Bazley's projection for a perturbed oscillator in two dimensions

(a) A particle in two dimensions has H = −∇² + V with V = V₀ + P, V₀ = r² and P = 1/(r² + 1)² (ħ²/2m = 1). E₀ is its lowest energy. Bound E₀ from below using only matrix elements of 1/P.
(b) As in (a), with V₀ = 4r².

Bounds are rounded outwards (lower ones down, upper ones up). Gaps and percentages come from the rounded numbers as printed.

(a) The ground state has no node, so work among radial states. Here ∇²ψ = ψ″ + ψ′/r, with weight r.

With V₀ alone the levels are eₙ = 4n + 2, so E₀ ≥ 2. As P > 0, Cauchy–Schwarz gives P ≥ Σ|φᵢ⟩(M⁻¹)ᵢⱼ⟨φⱼ| over the first few eigenfunctions, with Mᵢⱼ = (φᵢ, φⱼ/P). This leaves all other levels unmoved. Here 1/P = r⁴ + 2r² + 1. In units of ‖φ₀‖², integrals are averages over e^(−r²), with ⟨rⁿ⁺²⟩/⟨rⁿ⟩ = (n + 2)/2.

Start with φ₀ = e^(−r²/2):
  M₀₀ = ⟨1 + 2r² + r⁴⟩ = 1 + 2 + 2 = 5
The lowest level moves to 2 + 1/5 = 11/5, which is under e₁ = 6 and so bounds E₀.

Add φ₁ = (1 − r²)e^(−r²/2), of energy 6 and squared norm 1:
  M₀₁ = ⟨1 + r² − r⁴ − r⁶⟩ = 1 + 1 − 2 − 6 = −6
  M₁₁ = ⟨1 − 2r⁴ + r⁸⟩ = 1 − 4 + 24 = 21
On this span the operator is diag(e) + M⁻¹diag(‖φ‖²) = [[53/23, 2/23], [2/23, 419/69]]. Its characteristic equation 69E² − 578E + 965 = 0 has no root below 2.302, which is under e₂ = 10 and so bounds E₀.

Add φ₂ = (1 − 2r² + r⁴/2)e^(−r²/2), of energy 10 and squared norm 1:
  M₀₂ = ⟨1 − 5r⁴/2 − r⁶ + r⁸/2⟩ = 1 − 5 − 6 + 12 = 2
  M₁₂ = ⟨1 − r² − 5r⁴/2 + 3r⁶/2 + 3r⁸/2 − r¹⁰/2⟩ = 1 − 1 − 5 + 9 + 36 − 60 = −20
  M₂₂ = ⟨1 − 2r² − 2r⁴ + 4r⁶ + 5r⁸/4 − 3r¹⁰/2 + r¹²/4⟩ = 1 − 2 − 4 + 24 + 30 − 180 + 180 = 49
On this span the operator is diag(e) + M⁻¹diag(‖φ‖²) = [[4183/1777, 254/1777, 78/1777], [254/1777, 10903/1777, 88/1777], [78/1777, 88/1777, 17839/1777]]. Its characteristic equation 1777E³ − 32925E² + 177067E − 257255 = 0 has no root below 2.348, which is under e₃ = 14 and so bounds E₀.

Upper bound. Take ψ = (1 + r²)φ with φ = e^(−r²), where the prefactor cancels the denominator of P. Averaging over the normalized φ², ⟨rⁿ⁺²⟩/⟨rⁿ⟩ = (n + 2)/4, so ⟨r²⟩ = 1/2, ⟨r⁴⟩ = 1/2 and ⟨r⁶⟩ = 3/4. Then
  norm = ⟨r⁴ + 2r² + 1⟩ = 1/2 + 1 + 1 = 5/2
  kinetic = ⟨4r⁶⟩ = 3
  potential = ⟨r⁶ + 2r⁴ + r² + 1⟩ = 3/4 + 1 + 1/2 + 1 = 13/4
and E₀ ≤ (3 + 13/4)/(5/2) = 5/2 = 2.5.

So 2.348 ≤ E₀ ≤ 2.500, a gap of 39% of the shift that P causes (0.390). Numerically (uncertified) E₀ ≈ 2.3897. On the same scale the lower bounds 2.000, 2.200, 2.302 and 2.348 miss it by 100%, 49%, 22% and 11%, and the upper by 28%.

(b) With V₀ alone the levels are eₙ = 2(4n + 2), so E₀ ≥ 4. Here 1/P = r⁴ + 2r² + 1. In units of ‖φ₀‖², integrals are averages over e^(−2r²), with ⟨rⁿ⁺²⟩/⟨rⁿ⟩ = (n + 2)/4.

Start with φ₀ = e^(−r²):
  M₀₀ = ⟨1 + 2r² + r⁴⟩ = 1 + 1 + 1/2 = 5/2
The lowest level moves to 4 + 2/5 = 22/5, which is under e₁ = 12 and so bounds E₀.

Add φ₁ = (1 − 2r²)e^(−r²), of energy 12 and squared norm 1:
  M₀₁ = ⟨1 − 3r⁴ − 2r⁶⟩ = 1 − 3/2 − 3/2 = −2
  M₁₁ = ⟨1 − 2r² − 3r⁴ + 4r⁶ + 4r⁸⟩ = 1 − 1 − 3/2 + 3 + 6 = 15/2
On this span the operator is diag(e) + M⁻¹diag(‖φ‖²) = [[266/59, 8/59], [8/59, 718/59]]. Its characteristic equation 59E² − 984E + 3236 = 0 has no root below 4.506, which is under e₂ = 20 and so bounds E₀.

Add φ₂ = (1 − 4r² + 2r⁴)e^(−r²), of energy 20 and squared norm 1:
  M₀₂ = ⟨1 − 2r² − 5r⁴ + 2r⁸⟩ = 1 − 1 − 5/2 + 3 = 1/2
  M₁₂ = ⟨1 − 4r² − r⁴ + 10r⁶ + 2r⁸ − 4r¹⁰⟩ = 1 − 2 − 1/2 + 15/2 + 3 − 15 = −6
  M₂₂ = ⟨1 − 6r² + 5r⁴ + 16r⁶ − 8r⁸ − 8r¹⁰ + 4r¹²⟩ = 1 − 3 + 5/2 + 12 − 12 − 30 + 45 = 31/2
On this span the operator is diag(e) + M⁻¹diag(‖φ‖²) = [[2701/595, 16/85, 33/595], [16/85, 1042/85, 8/85], [33/595, 8/85, 11959/595]]. Its characteristic equation 595E³ − 21954E² + 233974E − 665036 = 0 has no root below 4.534, which is under e₃ = 28 and so bounds E₀.

Upper bound. Take ψ = (1 + r²)φ with φ = e^(−3r²/2), where the prefactor cancels the denominator of P. Averaging over the normalized φ², ⟨rⁿ⁺²⟩/⟨rⁿ⟩ = (n + 2)/6, so ⟨r²⟩ = 1/3, ⟨r⁴⟩ = 2/9 and ⟨r⁶⟩ = 2/9. Then
  norm = ⟨r⁴ + 2r² + 1⟩ = 2/9 + 2/3 + 1 = 17/9
  kinetic = ⟨9r⁶ + 6r⁴ + r²⟩ = 2 + 4/3 + 1/3 = 11/3
  potential = ⟨4r⁶ + 8r⁴ + 4r² + 1⟩ = 8/9 + 16/9 + 4/3 + 1 = 5
and E₀ ≤ (11/3 + 5)/(17/9) = 78/17 < 4.589.

So 4.534 ≤ E₀ ≤ 4.589, a gap of 10% of the shift that P causes (0.548). Numerically (uncertified) E₀ ≈ 4.5478. On the same scale the lower bounds 4.000, 4.400, 4.506 and 4.534 miss it by 100%, 27%, 7.6% and 2.5%, and the upper by 7.5%.